Which of these steps are valid? Checking proposed lower bounds for the ²P° energy of As²⁴⁺

In As²⁴⁺, N = 9 electrons move around a fixed nucleus of charge Z = 33. In atomic units their nonrelativistic Hamiltonian is H = Σ h_i + Σ 1/r_ij, with h = −½∇² − Z/r and the second sum over the 36 pairs. We bound E, the lowest energy with total spin S = 1/2, orbital angular momentum L = 1 and odd parity, in the continuum and not just in a basis set. H conserves those and the z components of S and L, so we fix them all. States and levels of H always mean those of this sector. Working is shown rounded, but the final bounds have been verified in interval arithmetic from the exact integrals. Bounds on E are rounded outwards, and other bounds may be too. Some working uses unrounded values, so its last digits may not match, and a number printed as zero may only be small.

Shells and pairs
The levels of h are −Z²/2n², which is −544.5 for the K shell (1s) and −136.125 for the L shell (2s and 2p). Call everything orthogonal to them external, or X. There h ≥ −Z²/18 = −60.5. The lowest occupation of the shells is K²L⁷, with a one-electron energy of −(15/8)Z² = −2041.875. Its only ²P° term comes from the configuration 1s² 2s² 2p⁵. Call it Φ. Here are the hydrogenic pair states, with the mean number of pairs that Φ has in each.
pair | number | ⟨r₁₂⟩ | ⟨1/r₁₂⟩
1s² ¹S | 1 | 0.06629 | 20.62
1s2s ¹S | 1 | 0.1870 | 7.650
1s2s ³S | 3 | 0.1897 | 6.202
1s2p ¹P° | 5/2 | 0.1548 | 8.576
1s2p ³P° | 15/2 | 0.1631 | 7.449
2s² ¹S | 1 | 0.2565 | 4.963
2s2p ¹P° | 5/2 | 0.2038 | 6.316
2s2p ³P° | 15/2 | 0.2699 | 4.383
2p² ¹S | 2/3 | 0.2070 | 7.154
2p² ³P | 6 | 0.2188 | 5.414
2p² ¹D | 10/3 | 0.2141 | 6.110
The pairs 2s² ¹S and 2p² ¹S have the same symmetry. The element between them is 0.05720 for r₁₂.

The upper bound
Summed over the pairs, the repulsion is 20.62 + 7.650 + 3·6.202 + (5/2)·8.576 + (15/2)·7.449 + 4.963 + (5/2)·6.316 + (15/2)·4.383 + (2/3)·7.154 + 6·5.414 + (10/3)·6.110 = 235.4, so the hydrogenic state has the energy −1806.4. With Z − q in place of Z in its orbitals, it has −(15/8)(Z² − q²) + 7.134(Z − q). That is least at q = 1.90, and gives E ≤ −1813.2. Hydrogenic orbitals with the separate charges 32.6 for 1s, 30.9 for 2s and 29.4 for 2p, made orthogonal in order of n, give E ≤ −1816.8.

A valid lower bound to start from
Bazley's inequality says that 1/r₁₂ ≥ Π(Π r₁₂ Π)⁻¹Π for any projector Π on pair states. For each pair we may choose Π according to where the other electrons are, since that commutes with everything that acts on the pair. Take Π to project on the KK, KL or LL pair states, whichever makes the number of K electrons 2. The resulting Hamiltonian conserves the occupation of the shells. With two K electrons, each pair within the K and L shells keeps a repulsion of 1/⟨r₁₂⟩. The exception is 2s² ¹S with 2p² ¹S, whose 2 × 2 matrix has to be inverted. That gives them 4.154 and 5.147, with −1.148 between them. All other pairs keep nothing.

Φ keeps a repulsion of 15.09 + 5.348 + 3·5.270 + (5/2)·6.460 + (15/2)·6.132 + 4.154 + (5/2)·4.906 + (15/2)·3.705 + (2/3)·5.147 + 6·4.571 + (10/3)·4.672 = 189.0, which gives an energy of −1852.8. Each other occupation that occurs in the sector has a floor under its energy.
occupation | one-electron energy ≥ | lowest term | repulsion kept | floor
K²L⁶X | −1966.2 | 1s² 2s² 2p⁴ ³P | 149.9 | −1816.3
K²L⁵X² | −1890.6 | 1s² 2s² 2p³ ⁴S° | 115.4 | −1775.2
Of the remaining occupations that symmetry doesn't rule out, K²L⁴X³ has the lowest floor, −1729.2.
So −1852.9 ≤ E ≤ −1816.8. Here, as exercises, are some proposals for other steps that a proof might take. We set them knowing the answers, and any of them may be wrong on purpose. An operator inequality has to hold in every state, so one test function can refute it, but only an argument can confirm it.

Proposal 1
Turn a pair term into a one-electron term. If there are n L electrons, the number of pairs among them is at least 6.5n − 24.5.
Check: There are n(n − 1)/2 pairs. In Φ that is 21, against 21. Completing the square for any real n would need the constant 7²/2 = 24.5. But n is a whole number, and 6.5n − n(n − 1)/2 is then at most 24.5, which it reaches at n = 7. So the step is valid.

Proposal 2
Let the pair state ψ = 2s2p ³P° keep more, at the price of an attraction in every other pair state: 1/r₁₂ ≥ 4.19|ψ⟩⟨ψ| − κ(1 − |ψ⟩⟨ψ|), with κ = 8.
Check: This gives up 4.383 − 4.19 = 0.193 in ψ. Test it on f = [1 + c(r₁₂ − ⟨r₁₂⟩)]ψ, which keeps the electrons further apart and has ⟨ψ|f⟩ = 1. With u = ⟨r₁₂⟩⟨1/r₁₂⟩ − 1 = 0.183, its repulsion is ⟨1/r₁₂⟩ − 2cu + c²u⟨r₁₂⟩, and its weight outside ψ is c² times the variance of r₁₂, which is 0.00981. At the worst c, 1.43, we find that ψ must give up at least 0.183²/(0.183·0.270 + 8·0.00981) = 0.262. So the step is false. For a sufficient condition, the Schur complement shows that it is enough to give up 1/(1/Δ + κ/σ²), where Δ = ⟨1/r₁₂⟩ − 1/⟨r₁₂⟩ = 0.678 and σ² = 5.42 is the variance of 1/r₁₂. That comes to 0.339, so the step becomes valid with 4.04 in place of 4.19.

Proposal 3
Carry our bound over to the same term of Ni¹⁹⁺ by scaling, which gives −1852.9·(28/33)² = −1334.0.
Check: With lengths in units of 1/Z, H/Z² is a fixed one-electron operator plus 1/Z times the repulsion. So E/Z² can only fall as Z rises, and a lower bound on it carries over to smaller charges only. A trial state for Ni¹⁹⁺, with the charges 27.6 for 1s, 25.9 for 2s and 24.3 for 2p, made orthogonal in order of n, has the energy −1280.7. So the step is valid, and leaves a window of 53.3.

Proposal 4
Give both ψ = 1s2s ¹S and the excited pair ψ′ = 1s3s ¹S some repulsion, with 1/r₁₂ ≥ 5.05|ψ⟩⟨ψ| + 1.7|ψ′⟩⟨ψ′|.
Check: The mean distances are 0.1870 and 0.4119, whose inverses are 5.35 and 2.43, so each term would be valid alone. But the two states have the same symmetry, and r₁₂ has an element of size 0.0551 between them. The sum is valid exactly if the 2 × 2 matrix of r₁₂ is at most diag(1/5.05, 1/1.7). The diagonal margins are 0.0110 and 0.176, and their geometric mean, 0.0441, has to be at least that element. So the step is false. The second coefficient would have to come down to 1/(0.4119 + 0.0551²/0.0110) = 1.46.

Proposal 5
For the pair state ψ = 1s2p ³P°, use 1/r₁₂ ≥ w|ψ⟩⟨ψ| with w = ⟨1/r₁₂⟩⟨r₁₂⟩²/⟨r₁₂²⟩.
Check: Here w = 7.449·0.1631²/0.03132 = 6.32. The sharpest test is the function f = r₁₂ψ, for which the left side is ⟨f|1/r₁₂|f⟩ = ⟨r₁₂⟩ = 0.163 and the right side is w⟨r₁₂⟩² = 0.168. So the step is false. The most that ψ can keep this way is 1/0.1631 = 6.13.

Proposal 6
Use the screened 2p orbitals of charge 29.4, with projector p, in place of the hydrogenic ones. For l = 1, bound the one-electron operator by h ≥ −138.87p − 87(1 − p).
Check: In the screened orbital itself ⟨h⟩ = −134.50, so no harm shows there. But h couples it to other orbitals. Its squared overlap with the true 2p is [4·29.4·33/62.4²]⁵ = 0.9835. In the true orbital the left side is −136.12, and the right side is −138.87·0.9835 − 87·0.0165 = −138.01. To find a valid coefficient, note that h + 87 has one negative level with l = 1, and that the next level of h is −60.50. So the mean of its inverse in the screened orbital is at most G = −0.9835/49.12 + 0.0165/26.50 = −0.01940. Since that is negative, h + 87 ≥ p/G. Any coefficient of p up to −87 + 1/G = −138.56 is therefore valid, and so is the step.

Proposal 7
Pay for the singularity with Hardy's inequality. For singlet pairs such as 2s² ¹S, use −½∇₁² − ½∇₂² ≥ 0.2/r₁₂².
Check: The pair's kinetic energy is that of its centre of mass, which can be as small as we like, plus −∇² in the relative position. A singlet's relative motion has even angular momentum, at least l = 0. Writing its radial function as y(log r)/√r turns ⟨−∇² − c/r²⟩ into ∫[y′² + ((l + ½)² − c)y²], and y can vary as slowly as we like. So the limit is c = 0.25, and the step is valid. That pair state alone wouldn't have told us, as its two sides are 272.25 and 8.30.